Zero-point energy of FHgI with the exact kinetic energy

In FHgI, let ρ₁ and ρ₂ be the vectors from the central Hg to F and I, in units of 1.972 and 2.564 Å, and θ the angle between them. Put uᵢ = 1/|ρᵢ|, zᵢ = 1 − uᵢ and d = cos θ + 1. With the commonest isotopes and the centre of mass removed, in cm⁻¹,

H = −0.2282∇₁² − 0.02021∇₂² − (0.1465∇₁ + 0.1127∇₂)² + V₁ + V₂ + (0.2282u₁² + 0.02021u₂²)(72800d + 5300d²) + W,
V₁ = 314000z₁² − 432000z₁³ + 20000000z₁⁶,
V₂ = 308000z₂² − 576000z₂³ + 70000000z₂⁶,
W = −8600z₁z₂.

The potential was fitted to B3LYP/def2-TZVPP gradients near equilibrium, except for the sixth powers, which were added to keep each Vᵢ above most of its quadratic term. The rounded numbers define H. Bound the lowest of its levels E₀ ≤ E₁ ≤ … with zero angular momentum. All claims are about this model, not about experiment.

Bounds, including any figure marked "at least", are rounded outwards (lower ones down, upper ones up), and the coefficients of inequalities in the safe direction. Gaps and percentages come from the printed bounds.

Three steps lead to a solvable operator below H. The term with the sum of gradients is the central Hg atom's kinetic energy, which is nonnegative and is dropped. By Sturm's theorem V₁ ≥ 257000z₁² and V₂ ≥ 253000z₂². And completing squares, −8600z₁z₂ ≥ −2350z₁² − 7870z₂².

At zero angular momentum ψ depends only on the lengths ρᵢ and on c = cos θ, and on ρ₁ρ₂ψ each −∇ᵢ² acts as −∂²/∂ρᵢ² + uᵢ²L², with L² = −∂_c(1 − c²)∂_c. What is left therefore separates, since both bonds see the same angular operator L² + 72800d + 5300d². Its lowest levels λ are at least 381.14 and 1143.73, as found in Legendre polynomials with the potential among high degrees replaced by its minimum.

Each bond is then a Kratzer problem k(−∂²/∂ρ² + λu²) + Dz², with levels D(1 − g/n²) for g = D/k and n = v + ½ + √(g + λ + ¼), v = 0, 1, …. For Hg–F, k = 0.2282 and D = 257000 − 2350 = 254650, so g ≈ 1115910 and the lowest has n − √g ≈ 0.680505 and an energy of at least 327.77. For Hg–I, k = 0.02021 and D = 253000 − 7870 = 245130, so g ≈ 1.21291×10⁷ and the lowest has n − √g ≈ 0.554755 and an energy of at least 78.07. Adding the two bonds' energies at the same λ, for quanta (v₁, v₂, angular), gives E₀ ≥ 405.84 from (0, 0, 0), E₁ ≥ 546.48 from (0, 1, 0), E₂ ≥ 594.78 from (0, 0, 1) and E₃ ≥ 687 from (0, 2, 0) (200 ms).

That bound on E₀ is 79.4 under the best upper bound below, or 16% of E₀. In the best trial state below (uncertified), the central atom's kinetic energy accounts for 40.7 of it, the lowered stretching curves for 33.3 and the cross terms for 2.5; the other 2.9 is gained by relaxing the state.

Now take ρ₁^1122.4 exp(−1121ρ₁) ρ₂^3060.5 exp(−3059ρ₂) (1 − cos θ)^338 times a polynomial in ρ₁, ρ₂ and cos θ. All integrals are rational multiples of its norm (3.3 s). The Ritz energy ε is an upper bound, and with E₁ ≥ 546.48 and the variance σ², Temple's lower bound is ε − σ²/(546.48 − ε), provided that the denominator is positive.

degree | functions | ε | σ² | Temple's bound | gap/E₀
0 | 1 | 486.4 | 902.0 | 471.3 | 3.1%
2 | 10 | 485.4 | 111.5 | 483.4 | 0.41%
4 | 35 | 485.242 | 1.456 | 485.218 | 0.0049%
6 | 84 | 485.24122 | 0.01054 | 485.24104 | 3.7×10⁻⁵%
8 | 165 | 485.241212 | 5.538×10⁻⁵ | 485.241210 | 4.1×10⁻⁷%

So 485.241210 ≤ E₀ ≤ 485.241212 for FHgI. The harmonic frequencies of this H are 561.93, 197.29, 106.84 and 106.84, and half their sum, 486.45, is too high by at least 1.2. The best state has ⟨z₁⟩ = 0.00212, ⟨z₂⟩ = 0.000850 and ⟨d⟩ = 0.0030, uncertified.

Gaps and ratios use the printed bounds unless stated. Intermediate decimals and uncertified values are each rounded from full precision, but the half sum and the gain from relaxing use the printed ones. The final lower bound is the row of degree 8.